Bounds from concavity in the Hubbard model on the kagome strip at n = 3/5

Spin-½ electrons move on an infinite one-dimensional lattice with sites A, B, C, D and E in each cell. Each cell's bonds, with the far end's cell offset in brackets, are of three types:
  α (spokes): A–B, A–C, A–D, A–E
  β (edges): B–D, C–E
  γ (edges): D–B(1), E–C(1)
Coordination numbers are 4 for A, and 3 for B, C, D and E.

  H = −Σ_bonds t T_ij + Σ_sites U d_i,

with T_ij = Σ_σ (c†_iσ c_jσ + h.c.), n_i = n_i↑ + n_i↓ and d_i = n_i↑ n_i↓. Here t = 1 and U = 16. There are n = 3/5 electrons per site, or 3 per cell, and e is the ground-state energy per site. What do energy bounds at other values of U prove about w = ⟨∂H/∂U⟩ per site, in any ground state at U = 16?

Bounds on e and w are rounded outwards (lower ones down, upper ones up). Gaps come from the printed numbers.

Here w = 0.2⟨d_i on A⟩ + 0.8⟨d_i on B, C, D and E⟩, averaged over equivalent terms. The ground state at U = 16 is a trial state at any other U, so e(U) ≤ e(16) + (U − 16)w. A lower bound at a larger U therefore limits w from below, and one at a smaller U from above.

Lower bounds come from Anderson's argument. In a symmetry-averaged state equivalent terms have equal means, so one cell of H − μ Σ n_i has the same mean as any cluster operator h with the same total coefficient for each type of term. That mean is at least the lowest level of h over all particle numbers. The equivalent sites are B ~ C ~ D ~ E. The coefficients are optimized on the sites A0 B0 D0 B1, and then on D0 E0 A1 B1 C1 D1 E1 B2, there with T_ij and S_i·S_j allowed on further pairs (S_i the spin at i), in 26 s a point. Sites are named by position, so B1 is site B of cell 1. Upper bounds are from matrix-product states of bond dimension up to 56. The gap between the two is given relative to the energy that the upper bound gains over uncorrelated sites, filled at random so as to minimize just the on-site terms. These have energy 0.

At U = 16, with sites numbered from 1 as listed, the coefficients on four sites, at μ = 0.47, round to
  h = −1.1 T_12 − 2.9 T_13 − 2 T_23 − 2 T_34 + 16 d_1 + 17.58 d_2 + 38.87 d_3 + 7.55 d_4 − 0.47 n_1 − 0.6 n_2 − 0.75 n_3 − 0.53 n_4.
With 0, 1, 2, … electrons the lowest levels are about 0.00, −5.12, −7.428, −7.432, −4.56, 2.80, 18.97, 36.53, 75.30. The proved minimum gives e ≥ [−7.4316 + 0.47 × 3]/5 ≥ −1.205. A separate certificate, not shown, has less rounded coefficients, and its own minimum over all particle numbers gives −1.204.

At U = 32, the coefficients on four sites, at μ = 0.69, round to
  h = −1.23 T_12 − 2.77 T_13 − 2 T_23 − 2 T_34 + 32 d_1 + 38.3 d_2 + 73.64 d_3 + 16.06 d_4 − 0.69 n_1 − 0.73 n_2 − 1.38 n_3 − 0.65 n_4.
The levels are about 0.00, −5.47, −7.619, −7.620, −4.53, 11.07, 42.60, 80.48, 153.10. The proved minimum gives e ≥ [−7.6198 + 0.69 × 3]/5 ≥ −1.110.

The table's other lower bounds, including all those on 8 sites, come from separate certificates that are not shown. Unless stated otherwise, what follows uses the better lower bound in each row.
U | lower bound, 4 sites | lower bound, 8 sites | upper bound | gap
0 | −1.732 | −1.496 | – | –
4 | −1.473 | −1.246 | – | –
8 | −1.335 | −1.127 | −1.052 | 7.1%
12 | −1.255 | −1.063 | – | –
16 | −1.204 | −1.023 | −0.953 | 7.3%
24 | −1.144 | −0.978 | – | –
32 | −1.110 | −0.954 | −0.891 | 7.1%
48 | −1.074 | −0.928 | – | –
64 | −1.054 | −0.914 | – | –

The chords from U = 16 are:
  to 0: w ≤ (−0.953 + 1.496)/16 ≤ 0.034
  to 4: w ≤ (−0.953 + 1.246)/12 ≤ 0.025
  to 8: w ≤ (−0.953 + 1.127)/8 ≤ 0.022
  to 12: w ≤ (−0.953 + 1.063)/4 ≤ 0.028
  to 24: w ≥ (−0.978 + 0.953)/8 ≥ −0.004
  to 32: w ≥ (−0.954 + 0.953)/16 ≥ −0.001
  to 48: w ≥ (−0.928 + 0.953)/32 ≥ 0.000
  to 64: w ≥ (−0.914 + 0.953)/48 ≥ 0.000
So 0.000 ≤ w ≤ 0.022, from U = 64 and 8. The trial state has 0.007 (uncertified). With four sites the range is −0.003 to 0.044. The short chord to 24 is not the best, and over so small a step the gap 0.07 amounts to 0.0088 in w. The lower limit adds nothing to the obvious w ≥ 0.

At U = 8 the best chords go to 24 and 4: w ≥ (−0.978 + 1.052)/16 ≥ 0.004 and w ≤ (−1.052 + 1.246)/4 ≤ 0.049, against 0.021 in the trial state.
At U = 32 the best chords go to 64 and 16: w ≥ (−0.914 + 0.891)/32 ≥ −0.001 and w ≤ (−0.891 + 1.023)/16 ≤ 0.009, against 0.002 in the trial state.
These two ranges overlap, so they do not prove that w changes at all. Concavity also fills in the table: e(20) is at least the average of −1.023 and −0.978, so at least −1.001, and at most −0.953 + 4 × (0.022) ≤ −0.865.